Casimir bounds for Ni₄Cu₄ as an 8-site fragment of the triangular lattice

Sites 1, 4, 5, 8 are Ni²⁺ (s = 1); sites 2, 3, 6, 7 are Cu²⁺ (s = 1/2). H = Σ J Sᵢ·Sⱼ over 9 bonds (model values, cm⁻¹):
J = 100 on 2–3, 3–6, 6–7
J = 40 on 1–2, 2–5, 4–7, 7–8
J = 8 on 1–5, 4–8
Bound E₀, the lowest of its 1296 energies, by splitting H into solvable pieces.

Bounds are rounded outwards (lower ones down, upper ones up). Gaps, the slack and its shares come from the printed numbers.

If H is a sum of pieces, E₀ is at least the sum of their lowest eigenvalues. S(A) sums the spins on the sites A, so S(A)² = Σ s(s+1) + 2Σ Sᵢ·Sⱼ. Two such spins of sizes a and b, coupled to c (written a ⊗ b → c), have S(A)·S(B) = [c(c+1) − a(a+1) − b(b+1)]/2. Images are under the 8 symmetries generated by (4 8) and (1 4)(2 7)(3 6)(5 8).

Minimizing each bond, E₀ ≥ −4×40×(1/2)×(1 + 1) − 2×8×1×(1 + 1) − 3×100×(1/2)×(1/2 + 1) = −417. That would need S₂·S(1,3,5) = −2×1 − 0.75 = −2.75, below its minimum −1.75.

A star is a site with some of its neighbours. A linear program shares the couplings among stars:
  40 S₂·S(1,3,5) ≥ −40×(1/2)×(5/2 + 1) = −70; likewise S₇·S(4,6,8)
  50 S₃·S(2,6) ≥ −50×(1/2)×(1 + 1) = −50; likewise S₆·S(3,7)
  8 S₁·S₅ ≥ −8×1×(1 + 1) = −16; likewise S₄·S₈
  10 S₂·S₃ ≥ −10×(1/2)×(1/2 + 1) = −7.5; likewise S₆·S₇
Pairs in several pieces get their full J: 50 + 40 + 10 = 100 on 2–3; 2×50 = 100 on 3–6 (and pairs equivalent by symmetry). So E₀ ≥ −2×70 − 2×50 − 2×16 − 2×7.5 = −287. No weights do better: ⟨Sᵢ·Sⱼ⟩ = −0.5 on 1–2, 2–5, 4–7, 7–8; −2 on 1–5, 4–8; −0.75 on 2–3, 6–7; −0.25 on 3–6 obeys all such inequalities at this energy. But it makes S(1,2,5)² = 4.75 + 2×(−2×0.5 − 2) = −1.25, below its minimum 0.75.

Adding triangles:
  14 S₂·S(1,3,5) ≥ −14×(1/2)×(5/2 + 1) = −24.5; likewise S₇·S(4,6,8)
  4 S(1,2,5)² ≥ 4×(1/2)×(3/2) = 3; likewise S(4,7,8)²
  18 S₂·S(1,3) ≥ −18×(1/2)×(3/2 + 1) = −22.5; likewise S₂·S(3,5), S₇·S(4,6) and S₇·S(6,8)
  50 S₃·S(2,6) ≥ −50×(1/2)×(1 + 1) = −50; likewise S₆·S(3,7)
Pairs in several pieces get their full J: 18 + 14 + 8 = 40 on 1–2; 50 + 2×18 + 14 = 100 on 2–3; 2×50 = 100 on 3–6 (and pairs equivalent by symmetry). Subtract the squares' s(s+1) terms, 8×0.75 + 16×2 = 38. So E₀ ≥ −2×24.5 + 2×3 − 4×22.5 − 2×50 − 38 = −271.

S(A)², S(B)² and S(A)·S(B) commute, so mixed pieces are solvable too, bonded or not:
  40 S₂·S(1,3,5) + 4 S(1,3,5)² is least at 1/2 ⊗ 5/2 → 2: 40×(−1.75) + 4×8.75 = −35 [2 images]
  50 S₃·S(2,6) ≥ −50×(1/2)×(1 + 1) = −50; likewise S₆·S(3,7)
  −8 S₁·S₃ ≥ −8×1×(1/2) = −4; likewise S₃·S₅, S₄·S₆ and S₆·S₈
  10 S₂·S₃ ≥ −10×(1/2)×(1/2 + 1) = −7.5; likewise S₆·S₇
Pairs in several pieces get their full J: 8 − 8 = 0 on 1–3; 50 + 40 + 10 = 100 on 2–3; 2×50 = 100 on 3–6 (and pairs equivalent by symmetry). Subtract the squares' s(s+1) terms, 8×0.75 + 16×2 = 38. So E₀ ≥ −2×35 − 2×50 − 4×4 − 2×7.5 − 38 = −239.

Any state's mean energy bounds E₀ from above. A collinear state with 2, 4, 6, 8 down frustrates 1–5, 4–8 and gives −3×25 − 4×20 + 2×8 = −139. In a coupled state Sᵢ acts as gᵢS(A) (projection theorem), with g = 1 at first. Joining A to B adds the energy K times the product S(A)·S(B), where K = Σ J gᵢgⱼ over the bonds between them:
  Align S(1,5) to 2: g = 1/2, inner bonds 8×1 = 8.
  S₄ with S₈, 1 ⊗ 1 → 1: product (2 − 2 − 2)/2 = −1, K = 8, energy −8; g scales by 1/2 and 1/2.
  S(4,8) with S₆, 1 ⊗ 1/2 → 3/2: product (3.75 − 2 − 0.75)/2 = 0.5, K = 0, energy 0; g scales by (2 + 0.5)/3.75 = 2/3 and 1/3.
  S(4,6,8) with S₇, 3/2 ⊗ 1/2 → 1: product (2 − 3.75 − 0.75)/2 = −1.25, K = 2×40×(1/3) + 100×(1/3) = 60, energy −75; g scales by (3.75 − 1.25)/2 = 5/4 and −1/4.
  S₂ with S(4,6,7,8), 1/2 ⊗ 1 → 3/2: product (3.75 − 0.75 − 2)/2 = 0.5, K = 0, energy 0; g scales by (0.75 + 0.5)/3.75 = 1/3 and 2/3.
  S(2,4,6,7,8) with S₃, 3/2 ⊗ 1/2 → 1: product (2 − 3.75 − 0.75)/2 = −1.25, K = 100×(1/3) + 100×(5/18) = 550/9, energy −1375/18; g scales by (3.75 − 1.25)/2 = 5/4 and −1/4.
  S(1,5) with S(2,3,4,6,7,8), 2 ⊗ 1 → 1: product (2 − 6 − 2)/2 = −3, K = 2×40×(5/12)×(1/2) = 50/3, energy −50.
So E₀ ≤ 8 − 8 − 75 − 1375/18 − 50 = −3625/18, with S = 1.

method | certified E₀ | relative gap to −216.20
9 bonds | ≥ −417.00 | 93%
+ 14 stars | ≥ −287.00 | 33%
+ 2 triangles | ≥ −271.00 | 25%
10 pieces as above | ≥ −239.00 | 11%
SDP, ⟨O†O⟩ ≥ 0 for O linear in the spins (10 moments, <0.1 s) | ≥ −388.96 | 80%
SDP, O quadratic (77 moments, 0.1 s) | ≥ −217.75 | 0.72%
collinear | ≤ −139.00 | 36%
coupled | ≤ −201.38 | 6.9%
diagonalization (blocks ≤ 76, <0.1 s) | −216.21 to −216.20 | 0

Uncertified ⟨Sᵢ·Sⱼ⟩, averaged over images, in the ground state (coupled state in brackets): −0.648 (−0.521) on 1–2, 1.000 (0.000) on 1–5, −0.387 (−0.417) on 2–3, −0.510 (−0.347) on 3–6. The last split's slack, −216.2 + 239 = 22.8, divides among its pieces by how far their means in that state (from unrounded correlations) exceed their minima:
piece | mean | minimum | share with images
50 S₃·S(2,6) | −44.9 | −50 | 45%
10 S₂·S₃ | −3.87 | −7.5 | 32%
−8 S₁·S₃ | −3.09 | −4 | 16%
40 S₂·S(1,3,5) + 4 S(1,3,5)² | −34.15 | −35 | 7%

Diagonalization finds S = 0 for the ground state, not the coupled state's 1. It puts other total spins, led by 1, above −214.82, so at least 1.38 cm⁻¹ higher.